Bounds on the magnetization curve of the spin-1 Heisenberg antiferromagnet on a bond-depleted body-centred cubic lattice, J = (1, 1, 1)

Spins 1 sit on an infinite body-centred cubic lattice with 1/4 of its bonds removed. Its 3D cell has four sites (A, B1, B2, C), and B1(0,−1,0) is B1 shifted by (0,−1,0) cells. Each cell's twelve bonds form three symmetry classes:
class 1, J₁ = 1: A–B1(0,−1,0), A–B1(1,−1,0), A–B2(0,0,−1), A–B2(1,0,−1) (making one-dimensional strands)
class 2, J₂ = 1: A–B1, A–B1(1,0,0), A–B2, A–B2(1,0,0) (making one-dimensional strands)
class 3, J₃ = 1: B1–C, B1–C(1,0,0), B2–C, B2–C(1,0,0) (making one-dimensional strands)
H = Σ J Sᵢ·Sⱼ − h Σ Sᶻᵢ counts each bond once, with ħ = 1. Bound the ground-state energy per site e at every h ≥ 0, and the field h* at which all spins become polarized.

Decimal bounds and ranges are rounded outwards (lower ends down, upper ends up). Gaps come from the rounded bounds.

Let c₁, c₂, c₃ be the mean of ⟨S·S⟩ over each class, and m that of ⟨Sᶻ⟩, which by site letter is m = (1/4)m(A) + (1/2)m(B) + (1/4)m(C). Then e = c₁ + c₂ + c₃ − hm. A piece with total spin T has Tᶻ ≤ T, so any rising line under its levels, plotted against T, is an operator inequality in Tᶻ. Averaged over the piece's symmetry copies, it holds for these means in any state. S₁, S₂, … are a piece's spins as listed, and a sum of spins shares its letter with its quantum number.

The bond A–B1(0,−1,0) has levels −2, −1, 1 at T = 0, 1, 2, so c₁ ≥ max[−2, m(A) + m(B) − 2, 2m(A) + 2m(B) − 3].
The bond A–B1 likewise gives c₂ ≥ max[−2, m(A) + m(B) − 2, 2m(A) + 2m(B) − 3].
The bond B1–C likewise gives c₃ ≥ max[−2, m(B) + m(C) − 2, 2m(B) + 2m(C) − 3].
(a) On the complete bipartite graph of 2 + 3 sites {A, A(1,0,0), B1(1,0,0), B2(1,0,0), B1(1,−1,0)}, K = S₁+S₂, L = S₃+S₄+S₅ and T = K+L give K·L = (1/2)T(T+1) − (1/2)L(L+1) − (1/2)K(K+1). Its lowest level for each T is −6, −8, −6, −3, 1, 6 at T = 0, 1, 2, 3, 4, 5, and Tᶻ averages to 2m(A) + 3m(B). So
  2c₁ + 4c₂ ≥ max[−8, 4m(A) + 6m(B) − 10, 6m(A) + 9m(B) − 12, 8m(A) + 12m(B) − 15, 10m(A) + 15m(B) − 19].
(b) On the six-arm star {B1, A, C, A(−1,0,0), A(0,1,0), C(1,0,0), A(−1,1,0)}, K = S₂+…+S₇ and T = S₁+K give S₁·K = (1/2)T(T+1) − (1/2)K(K+1) − 1. Its lowest level for each T is −2, −3, −4, −5, −6, −7, −1, 6 at T = 0, 1, 2, 3, 4, 5, 6, 7, and Tᶻ averages to 4m(A) + m(B) + 2m(C). So
  2c₁ + 2c₂ + 2c₃ ≥ max[−7, 24m(A) + 6m(B) + 12m(C) − 37, 28m(A) + 7m(B) + 14m(C) − 43].
(c) On the square {A, C(1,−1,0), B1(0,−1,0), B1(1,−1,0)} (opposite corners first), K = S₁+S₂, L = S₃+S₄ and T = K+L give K·L = (1/2)T(T+1) − (1/2)L(L+1) − (1/2)K(K+1). Its lowest level for each T is −6, −5, −3, 0, 4 at T = 0, 1, 2, 3, 4, and Tᶻ averages to m(A) + 2m(B) + m(C). So
  2c₁ + 2c₃ ≥ max[−6, m(A) + 2m(B) + m(C) − 6, 2m(A) + 4m(B) + 2m(C) − 7, 3m(A) + 6m(B) + 3m(C) − 9, 4m(A) + 8m(B) + 4m(C) − 12].
(d) The complete bipartite graph of 2 + 3 sites {B1, B2, A, C, C(1,0,0)} has the levels of (a), and Tᶻ averages to m(A) + 2m(B) + 2m(C). So
  2c₂ + 4c₃ ≥ max[−8, 2m(A) + 4m(B) + 4m(C) − 10, 3m(A) + 6m(B) + 6m(C) − 12, 4m(A) + 8m(B) + 8m(C) − 15, 5m(A) + 10m(B) + 10m(C) − 19].

Minimizing e under these, with c₁ ≤ 1, c₂ ≤ 1, c₃ ≤ 1, |m(A)| ≤ 1, |m(B)| ≤ 1 and |m(C)| ≤ 1, gives a broken line:
h | optimal c₁, c₂, c₃ | optimal m(A), m(B), m(C) | e ≥
0 to 13/3 | −17/13, −35/26, −11/13 | −5/26, 6/13, 8/13 | −7/2 − (35/104)h
13/3 to 66/13 | −38/29, −39/29, −24/29 | −5/29, 13/29, 37/58 | −101/29 − (79/232)h
66/13 to 58/9 | −47/32, −81/64, −3/8 | 1/32, 5/16, 1 | −199/64 − (53/128)h
58/9 to 70/9 | −23/18, −19/18, −2/9 | 2/9, 7/18, 1 | −23/9 − (1/2)h
70/9 to 158/17 | −32/29, −55/58, −1/29 | 8/29, 14/29, 1 | −121/58 − (65/116)h
158/17 to 11 | −33/58, −27/58, 9/29 | 15/29, 19/29, 1 | −21/29 − (41/58)h
11 to 12 | −1, −1/4, 1 | 0, 1, 1 | −1/4 − (3/4)h
12 to 14 | 0, 1/4, 1 | 1/2, 1, 1 | 5/4 − (7/8)h
above 14 | 1, 1, 1 | 1, 1, 1 | 3 − h
As e is concave in h, and its slope is at least −1, only the corners need proof, each by a positive combination of the inequalities. For example:
  h = 0: e = (c₁ + c₂ + c₃) ≥ −7/2
  h = 70/9: e = (2/9)(−m(C)) + (2/9)(c₃ − 2m(B) − 2m(C)) + (4/9)(c₁ + 2c₂ − 2m(A) − 3m(B)) + (5/18)(2c₁ + 2c₃ − 3m(A) − 6m(B) − 3m(C)) + (1/9)(c₂ + 2c₃ − 2m(A) − 4m(B) − 4m(C)) ≥ −2/9 − 2/3 − 20/9 − 5/2 − 5/6 = −58/9
  h = 14: e = (1/4)(−m(B)) + (3/2)(−m(C)) + (1/2)(c₁ − 2m(A) − 2m(B)) + (c₃ − 2m(B) − 2m(C)) + (1/4)(2c₁ + 4c₂ − 10m(A) − 15m(B)) ≥ −1/4 − 3/2 − 3/2 − 3 − 19/4 = −11

Trial states give upper bounds. In the cone state the spins have azimuth 0° at A, 180° at B1, 180° at B2, 0° at C in every cell, and one polar angle θ. So e ≤ −3 sin²θ + 3 cos²θ − h cos θ, which is least at cos θ = (1/12)h, up to 1.
State 1 has A and C down and the rest up: c₁ = −1, c₂ = −1, c₃ = −1 and m = 0, so e ≤ −3.
State 2 has all spins up: c₁ = 1, c₂ = 1, c₃ = 1 and m = 1, so e ≤ 3 − h.

The pieces are added one at a time below. Gaps are relative to 3.000, the size of the trial energy at h = 0. The last column is what the inequalities allow once e is at most the trial energy, before that is rounded.
h | e ≥ from bonds | with (a) | with (b) | with (c) | with (d) | e ≤ | gap | m over its saturated value
0 | −6.000 | −5.000 | −3.500 | −3.500 | −3.500 | −3.000 (state 1) | 17% | ≤ 0.44
2 | −6.000 | −5.000 | −4.334 | −4.250 | −4.174 | −3.166 (cone) | 34% | ≤ 0.57
4 | −6.000 | −5.334 | −5.167 | −5.000 | −4.847 | −3.666 (cone) | 39% | 0.04 to 0.69
6 | −6.500 | −6.000 | −6.000 | −5.750 | −5.594 | −4.500 (cone) | 36% | 0.16 to 0.80
8 | −7.000 | −7.000 | −6.910 | −6.667 | −6.569 | −5.666 (cone) | 30% | 0.27 to 0.89
10 | −8.500 | −8.000 | −7.947 | −7.808 | −7.794 | −7.166 (cone) | 21% | 0.39 to 0.96
12 | −10.000 | −9.250 | −9.250 | −9.250 | −9.250 | −9.000 (state 2) | 8.3% | 0.63 to 1.00

Above h = 14 the lower bound equals the polarized state's energy, so h* ≤ 14. The cone is lower than that state up to h = 12. Small tilts εu, with u = 3, −2, −2, 1 on A, B1, B2, C, do better. As Σ(uᵢ − uⱼ)² is 100, 100 and 36 by class, they change a cell's energy by ε²/2 times hΣSᵢuᵢ² − ΣJSᵢSⱼ(uᵢ − uⱼ)² = 18h − 236, which is negative for h < 118/9. So 13.111 ≤ h* ≤ 14.000.